Anticommuting sets for a compass model on a graph of seven sites and 14 bonds

Each site has a spin ½ with Pauli matrices X, Y, Z, and a string is a product of these. Enclose the lowest eigenvalue E₀ of
  (a) H = −3X₁X₂ − 3X₁X₃ − Y₁Y₄ − Z₁Z₅ − Y₂Y₃ − 3Z₂Z₅ − 3X₂X₆ − 3Z₃Z₄ − 3X₃X₆ − X₄X₅ − Z₄Z₆ − 3X₄X₇ − Y₅Y₆ − 3Y₅Y₇
  (b) H = Z₁Z₂ + 3Y₁Y₃ − X₁X₄ − Y₁Y₅ − X₂X₃ − X₂X₅ + Y₂Y₆ + 3Y₃Y₄ + 3Z₃Z₆ + 3Z₄Z₅ − X₄X₆ + Z₄Z₇ − X₅X₆ + Y₅Y₇

Bounds are rounded outwards (lower ones down, upper ones up). Percentages come from the rounded numbers as printed.

(a) Giving each term its own lowest eigenvalue, E₀ ≥ −30. These terms anticommute:
  X₁X₂ with Y₁Y₄, Z₁Z₅, Y₂Y₃, Z₂Z₅
  X₁X₃ with Y₁Y₄, Z₁Z₅, Y₂Y₃, Z₃Z₄
  Y₁Y₄ with Z₁Z₅, Z₃Z₄, X₄X₅, Z₄Z₆, X₄X₇
  Z₁Z₅ with X₄X₅, Y₅Y₆, Y₅Y₇
  Y₂Y₃ with Z₂Z₅, X₂X₆, Z₃Z₄, X₃X₆
  Z₂Z₅ with X₂X₆, X₄X₅, Y₅Y₆, Y₅Y₇
  X₂X₆ with Z₄Z₆, Y₅Y₆
  Z₃Z₄ with X₃X₆, X₄X₅, X₄X₇
  X₃X₆ with Z₄Z₆, Y₅Y₆
  X₄X₅ with Z₄Z₆, Y₅Y₆, Y₅Y₇
  Z₄Z₆ with X₄X₇, Y₅Y₆
  X₄X₇ with Y₅Y₇
A sum Σ aP of mutually anticommuting strings squares to Σ a², so it is at least −√(Σ a²). Splitting the terms into such groups,
  −3X₁X₂ − Y₁Y₄ − Z₁Z₅ ≥ −√(9 + 1 + 1) = −√11
  −3X₁X₃ − Y₂Y₃ − 3Z₃Z₄ ≥ −√(9 + 1 + 9) = −√19
  −3Z₂Z₅ − 3X₂X₆ − Y₅Y₆ ≥ −√(9 + 9 + 1) = −√19
  −3X₃X₆ − Z₄Z₆ ≥ −√(9 + 1) = −√10
  −3X₄X₇ − 3Y₅Y₇ ≥ −√(9 + 9) = −3√2
  −X₄X₅ ≥ −1
and E₀ ≥ −1 − 3√2 − √10 − √11 − 2√19 ≥ −20.4394.

Putting a = ⟨P⟩ gives Σ⟨P⟩² ≤ 1 on any such set. These inequalities can be added with weights, even where the sets overlap. The weighted sets
  1 × {X₁X₃, Y₂Y₃, Z₃Z₄}
  3 × {X₁X₃, Y₁Y₄, Z₃Z₄}
  2 × {X₁X₂, Y₁Y₄, Z₁Z₅}
  2 × {X₁X₂, Y₂Y₃, Z₂Z₅}
  3 × {Y₂Y₃, Z₃Z₄, X₃X₆}
  3 × {Z₂Z₅, X₂X₆, Y₅Y₆}
  1 × {X₂X₆, Z₄Z₆, Y₅Y₆}
  1 × {X₃X₆, Z₄Z₆, Y₅Y₆}
  2 × {Z₂Z₅, X₄X₅, Y₅Y₇}
  4 × {X₄X₇, Y₅Y₇}
add up to 4⟨X₁X₂⟩² + 4⟨X₁X₃⟩² + 5⟨Y₁Y₄⟩² + 2⟨Z₁Z₅⟩² + 6⟨Y₂Y₃⟩² + 7⟨Z₂Z₅⟩² + 4⟨X₂X₆⟩² + 7⟨Z₃Z₄⟩² + 4⟨X₃X₆⟩² + 2⟨X₄X₅⟩² + 2⟨Z₄Z₆⟩² + 4⟨X₄X₇⟩² + 5⟨Y₅Y₆⟩² + 6⟨Y₅Y₇⟩² ≤ 22. By Cauchy–Schwarz, with each squared coupling divided by its coefficient in that sum,
  ⟨H⟩² ≤ 22·(9/4 + 9/4 + 1/5 + 1/2 + 1/6 + 9/7 + 9/4 + 9/7 + 9/4 + 1/2 + 1/2 + 9/4 + 1/5 + 9/6) = 80333/210,
so E₀ ≥ −19.5586.

For an upper bound, take these blocks side by side (unnormalized, with Z = 1 on ↑):
  |↑⟩ − |↓⟩ on site 1, with ⟨X₁⟩ = −1, ⟨Y₁⟩ = ⟨Z₁⟩ = 0
  7|↑↑↑⟩ + (−7 − i)|↑↑↓⟩ + (2 − 4i)|↑↓↑⟩ + (−3 + 4i)|↑↓↓⟩ − 5|↓↑↑⟩ + (5 + i)|↓↑↓⟩ + (−3 + 6i)|↓↓↑⟩ + (4 − 6i)|↓↓↓⟩ on sites 2, 5 and 6, with ⟨X₂⟩ = −137/146, ⟨Y₂⟩ = 0, ⟨X₅⟩ = 30/73, ⟨Y₅⟩ = −123/146, ⟨Z₅⟩ = 2/73, ⟨X₆⟩ = −72/73, ⟨Z₆⟩ = −7/146, ⟨X₂X₆⟩ = 135/146, ⟨Z₂Z₅⟩ = 25/73, ⟨Y₅Y₆⟩ = 11/73
  4|↑↑↑⟩ + (3 − 3i)|↑↑↓⟩ + 3|↑↓↑⟩ + (2 − 2i)|↑↓↓⟩ − 3|↓↑↑⟩ + (−2 + 2i)|↓↑↓⟩ − 4|↓↓↑⟩ + (−3 + 3i)|↓↓↓⟩ on sites 3, 4 and 7, with ⟨X₃⟩ = −16/17, ⟨Y₃⟩ = ⟨Y₄⟩ = ⟨Z₄⟩ = 0, ⟨X₄⟩ = 16/17, ⟨Y₇⟩ = −12/17, ⟨Z₃Z₄⟩ = 1/3, ⟨X₄X₇⟩ = 2/3
A term's mean is the product of its parts' means in the blocks. This gives ⟨H⟩ = −3·(−1)·(−137/146) − 3·(−1)·(−16/17) − 3·(25/73) − 3·(135/146) − 3·(1/3) − 3·(−16/17)·(−72/73) − (16/17)·(30/73) − 3·(2/3) − 11/73 − 3·(−123/146)·(−12/17) ≤ −17.5463.

Hence −19.5586 ≤ E₀ ≤ −17.5463, a gap of 11% of the trial energy's depth below the spectrum's mean (at 0). Numerically (uncertified) E₀ ≈ −18.3851, so the lower bound has 58% of the slack.

(b) Term by term, E₀ ≥ −22. These terms anticommute:
  Z₁Z₂ with Y₁Y₃, X₁X₄, Y₁Y₅, X₂X₃, X₂X₅, Y₂Y₆
  Y₁Y₃ with X₁X₄, X₂X₃, Z₃Z₆
  X₁X₄ with Y₁Y₅, Y₃Y₄, Z₄Z₅, Z₄Z₇
  Y₁Y₅ with X₂X₅, Z₄Z₅, X₅X₆
  X₂X₃ with Y₂Y₆, Y₃Y₄, Z₃Z₆
  X₂X₅ with Y₂Y₆, Z₄Z₅, Y₅Y₇
  Y₂Y₆ with Z₃Z₆, X₄X₆, X₅X₆
  Y₃Y₄ with Z₃Z₆, Z₄Z₅, X₄X₆, Z₄Z₇
  Z₃Z₆ with X₄X₆, X₅X₆
  Z₄Z₅ with X₄X₆, X₅X₆, Y₅Y₇
  X₄X₆ with Z₄Z₇
  Z₄Z₇ with Y₅Y₇
  X₅X₆ with Y₅Y₇
Grouping the terms,
  Z₁Z₂ − X₁X₄ − Y₁Y₅ ≥ −√(1 + 1 + 1) = −√3
  −X₂X₃ + 3Y₁Y₃ + 3Z₃Z₆ ≥ −√(1 + 9 + 9) = −√19
  3Y₃Y₄ + 3Z₄Z₅ − X₄X₆ ≥ −√(9 + 9 + 1) = −√19
  −X₅X₆ + Y₂Y₆ ≥ −√(1 + 1) = −√2
  Z₄Z₇ + Y₅Y₇ ≥ −√(1 + 1) = −√2
  −X₂X₅ ≥ −1
and E₀ ≥ −1 − 2√2 − √3 − 2√19 ≥ −14.2783.

The weighted sets
  2 × {Z₁Z₂, Y₁Y₃, X₁X₄}
  2 × {X₁X₄, Y₃Y₄, Z₄Z₅}
  2 × {Y₁Y₅, X₂X₅, Z₄Z₅}
  1 × {Y₃Y₄, Z₄Z₅, X₄X₆}
  4 × {Y₁Y₃, X₂X₃, Z₃Z₆}
  1 × {Y₃Y₄, Z₃Z₆, X₄X₆}
  2 × {Y₂Y₆, Z₃Z₆, X₅X₆}
  2 × {Y₃Y₄, X₄X₆, Z₄Z₇}
  1 × {X₂X₅, Z₄Z₅, Y₅Y₇}
  1 × {Z₄Z₅, X₅X₆, Y₅Y₇}
add up to 2⟨Z₁Z₂⟩² + 6⟨Y₁Y₃⟩² + 4⟨X₁X₄⟩² + 2⟨Y₁Y₅⟩² + 4⟨X₂X₃⟩² + 3⟨X₂X₅⟩² + 2⟨Y₂Y₆⟩² + 6⟨Y₃Y₄⟩² + 7⟨Z₃Z₆⟩² + 7⟨Z₄Z₅⟩² + 4⟨X₄X₆⟩² + 2⟨Z₄Z₇⟩² + 3⟨X₅X₆⟩² + 2⟨Y₅Y₇⟩² ≤ 18. By Cauchy–Schwarz,
  ⟨H⟩² ≤ 18·(1/2 + 9/6 + 1/4 + 1/2 + 1/4 + 1/3 + 1/2 + 9/6 + 9/7 + 9/7 + 1/4 + 1/2 + 1/3 + 1/2) = 2391/14,
so E₀ ≥ −13.0686.

For an upper bound, start from the uniform mixture with Y₁Y₃ = Y₃Y₄ = Y₂Y₆ = Y₅Y₇ = −1, Y₁Y₅ = 1. With c = cos θ and s = sin θ, U = exp(iθG/2) has U†PU = cP + i·sPG if P anticommutes with G. Apply U in turn for
  G = Y₃X₄Z₅, c₁ = 15/17, s₁ = −8/17
  G = Y₂Z₃X₆, c₂ = 12/13, s₂ = −5/13
  G = Y₂X₅Z₆, c₃ = 24/25, s₃ = −7/25
  G = Y₁X₂Z₅, c₄ = 24/25, s₄ = 7/25
Only products of the fixed strings have nonzero means in the starting state, so ⟨Z₁Z₂⟩ = ⟨X₁X₄⟩ = ⟨X₂X₃⟩ = ⟨Z₄Z₇⟩ = 0, ⟨Y₁Y₃⟩ = −c₂ = −12/13, ⟨Y₁Y₅⟩ = c₁c₃c₄ = 1728/2125, ⟨X₂X₅⟩ = c₁c₃s₄ = 504/2125, ⟨Y₂Y₆⟩ = −c₂c₃c₄ = −6912/8125, ⟨Y₃Y₄⟩ = −c₁c₂ = −180/221, ⟨Z₃Z₆⟩ = s₂ = −5/13, ⟨Z₄Z₅⟩ = s₁c₃ = −192/425, ⟨X₄X₆⟩ = s₁c₂s₃ = 672/5525, ⟨X₅X₆⟩ = −c₂s₃c₄ = 2016/8125, ⟨Y₅Y₇⟩ = −c₁c₃c₄ = −1728/2125. This gives ⟨H⟩ = 3·(−12/13) − 1728/2125 − 504/2125 − 6912/8125 + 3·(−180/221) + 3·(−5/13) + 3·(−192/425) − 672/5525 − 2016/8125 − 1728/2125 ≤ −10.8057.

Hence −13.0686 ≤ E₀ ≤ −10.8057, a gap of 21% of the trial energy's depth below the spectrum's mean (at 0). Numerically E₀ ≈ −11.8246, so the lower bound has 55% of the slack.